Eight spin-½ electrons on Haldane's sphere at 2l = 17 with V₀ and V₁ repulsion, total spin 2

N = 8 spin-½ electrons share the 18 orbitals of one Landau level on a sphere, a finite shell with l = 17/2. That is the value 2l = (5/2) N − 3 of Halperin's singlet ν = 2/5 state. With n_m the number of pairs of angular momentum 2l − m (spin triplets for odd m, singlets otherwise), and Haldane's pseudopotentials V_m as coefficients,
H = n₀ + 0.75 n₁.
Bound the lowest energy E with total spin S = 2.

After allowing for any numerical error, bounds are rounded outwards (lower ones down, upper ones up). Gaps come from the printed numbers.

The 18 numbers n_m ≥ 0 sum to 28, of which S(S + 1)/2 + 3N(N − 2)/8 = 21 are triplets. Spread evenly over the pair states they give 4.83, the mean energy of all 2,267,460 states with S = S_z = 2. The best S = 2 vector in 86,408 occupation states (7 s) gives E ≤ 0.61. Gaps to the upper bound are given as shares of the 4.22 gained below that mean.

Minimizing ⟨H⟩ over mean n_m, under conditions that every state obeys, bounds E from below. The rank-k density multipole has the square G_k = 8 + 2 Σ R_k(m) n_m ≥ 0, where the 6j symbol in R_k(m) = 18(−1)^m{17/2 17/2 17−m; 17/2 17/2 k} makes it a polynomial in x = (17 − m)(18 − m)/161.5 − 1: R₁ = x, R₂ = (969 x² + 6 x − 323)/640. The spin density gives G′_k = 24 + 2 (Σ_triplet − 3 Σ_singlet) R_k n_m ≥ 0.
The G_k with k ≤ 10 leave the bound at the trivial 0. So does the full linear program (0.3 s), which leaves a gap of 14%.

For cubic O, O†O + OO† has no three-body part, so it constrains the n_m too. Its positivity for O = a†a†a† (T1: 46 blocks up to 6×6, 90 ms) leaves the bound as it is. Adding O = a†a†a (T2: 51 blocks up to 18×18, 0.2 s) leaves the bound as it is. In all, 0.00 ≤ E ≤ 0.61. The lower bound doesn't even rule out a zero-energy state.

The mean n_m for m ≤ 9 at each optimum, and the structure factor from all the unrounded n_m (uncertified):
m | x | spread evenly | linear program | best trial
0 | 0.89 | 1.43 | 0 | 0.01
1 | 0.68 | 4.53 | 0 | 0.79
2 | 0.49 | 1.27 | 3.25 | 3.34
3 | 0.30 | 3.98 | 11.29 | 5.88
4 | 0.13 | 1.11 | 0 | 1.14
5 | −0.03 | 3.43 | 0 | 3.88
6 | −0.18 | 0.94 | 0 | 0.56
7 | −0.32 | 2.88 | 0 | 3.29
8 | −0.44 | 0.78 | 0 | 0.58
9 | −0.55 | 2.33 | 5.56 | 2.74
G_k/8 for k = 1, …, 12, linear program: 0, 0.49, 0.08, 0, 2.20, 2.69, 0, 1.14, 0, 0.28, 0.47, 1.46.
Best trial: 0.07, 0.11, 0.38, 0.93, 1.35, 1.36, 1.12, 0.91, 0.79, 0.74, 0.72, 0.72.

The same conditions, spin by spin:
S | E ≥ | E ≤
0 | 0.00 | 0.01
1 | 0.00 | 0.34
2 | 0.00 | 0.61
3 | 0.00 | 0.95
4 | 0.55 | 1.32
The ground state must have S ≤ 3. A Zeeman term −B S_z forces S = 4 when B > 1.32, and can't when 0 ≤ B < 0.13.